Stretching zero-point energy of 2-methylenethietane

Consider the 6 bonds to hydrogen of 2-methylenethietane (SMILES C=C1CCS1), leaving out all other motion: 1 is C–H (1.094 Å, a = 1.92 Å⁻¹); 2 is C–H (1.093 Å, a = 1.92 Å⁻¹); 3 and 4 are C–H (1.099 Å, a = 1.96 Å⁻¹); 5 and 6 are C–H (1.102 Å, a = 1.96 Å⁻¹). With Δrᵢ a bond's extension and aᵢ its Morse parameter, let xᵢ = aᵢΔrᵢ ∈ ℝ, pᵢ = −i∂/∂xᵢ and yᵢ = 1 − exp(−xᵢ). Wilson's kinetic matrix and B3LYP/def2-SVP force constants, rounded and without couplings under 0.4%, give symmetric matrices g and f. In cm⁻¹, H = p·gp + y·fy, with

p·gp = 66.8(p₁² + p₂²) + 69.7(p₃² + p₄² + p₅² + p₆²) − 4.8p₁p₂ − 3.6p₃p₄ − 3.3p₅p₆,
y·fy = 38100y₁² + 38400y₂² + 34900(y₃² + y₄²) + 34200(y₅² + y₆²) + 500y₃y₄ + 510y₅y₆.

Bound its lowest eigenvalue E. All claims are about this model, not about experiment.

Bounds, including any figure marked "at least", are rounded outwards (lower ones down, upper ones up); within lower bounds, ε and d·η/2 are rounded up, and the bonds' energies down. The percentages below come from the printed numbers.

Uncoupled, each bond would be a Morse oscillator with energy √(gᵢᵢfᵢᵢ) − gᵢᵢ/4, in all 1578.6307 + 1584.8992 + 2·1542.2320 + 2·1526.5115 = 9301.0169. Since |2gᵢⱼpᵢpⱼ| ≤ ε(gᵢᵢpᵢ² + gⱼⱼpⱼ²) for ε = |gᵢⱼ|/√(gᵢᵢgⱼⱼ), and likewise for f, paying for the cross terms leaves the shares (0.964, 0.964, 0.974, 0.974, 0.976, 0.976) of the gᵢᵢ and (1, 1, 0.992, 0.992, 0.992, 0.992) of the fᵢᵢ. So E ≥ 1550.25 + 1556.4 + 2·1516.1 + 2·1502.17 = 9143.19, and with one quantum in bond 5 the next level is at least 12045.5.

Completing a square with any vector field F(x) gives p·gp ≥ div F − F·g⁻¹F. Take F = N(y − η) for a matrix N with diagonal d, so that div F = Σdᵢ(1 − yᵢ), and put η = f⁻¹d/2. What remains is a quadratic form, and

E ≥ tr N − d·η/2 whenever f − Nᵀg⁻¹N ⪰ 0.

For N = diag(1566.3, 1572.6, 1544.8, 1544.8, 1531.2, 1531.2) that matrix has the pivots 1330, 3.65, 639, 8.16, 543, 2.62, and E ≥ 9290.9 − 100.17. The choice N = √(gf) makes the matrix vanish. Its trace is half the sum of the harmonic frequencies 3062.5, 3089.8, 3112.5, 3138.6, 3148.0, 3254.2, which before their rounding is at least 9402.8024. It has d = (1595.07, 1601.34, 1559.44, 1559.44, 1543.75, 1543.75) and η = (0.0209, 0.0209, 0.0222, 0.0222, 0.0224, 0.0224), whose unrounded values give d·η/2 ≤ 102.5657.

From above, take the product of exp(−bᵢ(1 − mᵢ)xᵢ + bᵢyᵢ), with b = (23.88, 23.98, 22.38, 22.38, 22.15, 22.15) and means ⟨y⟩ = m = (0.0209, 0.0209, 0.0222, 0.0222, 0.0224, 0.0224). Its energy is 4599.64 (kinetic) + 4599.24 (variances) + 102.64 (m·fm). Ritz's method multiplies it by polynomials in y. Each distance below is to the best opposite bound, 9300.246456 or 9300.246458, relative to the anharmonic correction 102.5657.

method | bound | distance | time
N diagonal | ≥ 9190.73 | 107% | 30 ms
N on bonds that meet (12 entries) | ≥ 9300.2367 | 0.0095% | 20 ms
N full (36 entries) | ≥ 9300.2367 | 0.0095% | 7 ms
degree 0 (1 function) | ≤ 9301.6 | 1.3% | 40 ms
degree 2 (28 functions) | ≤ 9300.266 | 0.019% | 40 ms
degree 4 (210 functions) | ≤ 9300.246478 | 2.1×10⁻⁵% | 50 ms
degree 6 (924 functions) | ≤ 9300.246458 | 1.9×10⁻⁶% | 50 ms

Temple's inequality, with the variance 0.001435 at degree 6 and the next level's bound 12045.5, gives E ≥ 9300.246456. That beats the full N. So 9300.246456 ≤ E ≤ 9300.246458 for 2-methylenethietane, and the uncoupled value is too high by at least 0.77.

Forcing some entries of N to zero, and maximizing its trace again, shows what the 5 kinds of pair with the largest |NᵢⱼNⱼᵢ| are worth; the loss is the fall in the lower bound. Couplings are relative to the geometric mean of the diagonal, and the correlation of the y's is the Ritz state's.

pairs | bonds | in g | in f | correlation | loss
(1,2) | C–H, C–H | −0.036 | 0 | −0.018 | 56
(3,4) | C–H, C–H | −0.026 | 0.007 | −0.016 | 28
(5,6) | C–H, C–H | −0.024 | 0.007 | −0.015 | 24
(1,3) (1,4) | C–H, C–H | 0 | 0 | −1×10⁻¹¹ | <0.3
(1,5) (1,6) | C–H, C–H | 0 | 0 | −1×10⁻¹¹ | <0.3

For other masses, recalculate the full N, and the Ritz value at degree 6 with b and m adapted to the new g. A deuteron on bond 1 makes g₁₁ = 35.99 and 8883.307 ≤ E ≤ 8883.319. A deuteron on bond 2 makes g₂₂ = 35.99 and 8881.640 ≤ E ≤ 8881.651. A deuteron on bond 3 makes g₃₃ = 37.6 and 8893.903 ≤ E ≤ 8893.914. A deuteron on bond 5 makes g₅₅ = 37.6 and 8898.101 ≤ E ≤ 8898.112. In this model deuterium therefore prefers bond 2 (C–H), by at least 1.6 cm⁻¹.

Gaps and ratios use the printed bounds unless stated. Intermediate decimals and uncertified values are each rounded from full precision. The final lower bound is from Temple's inequality.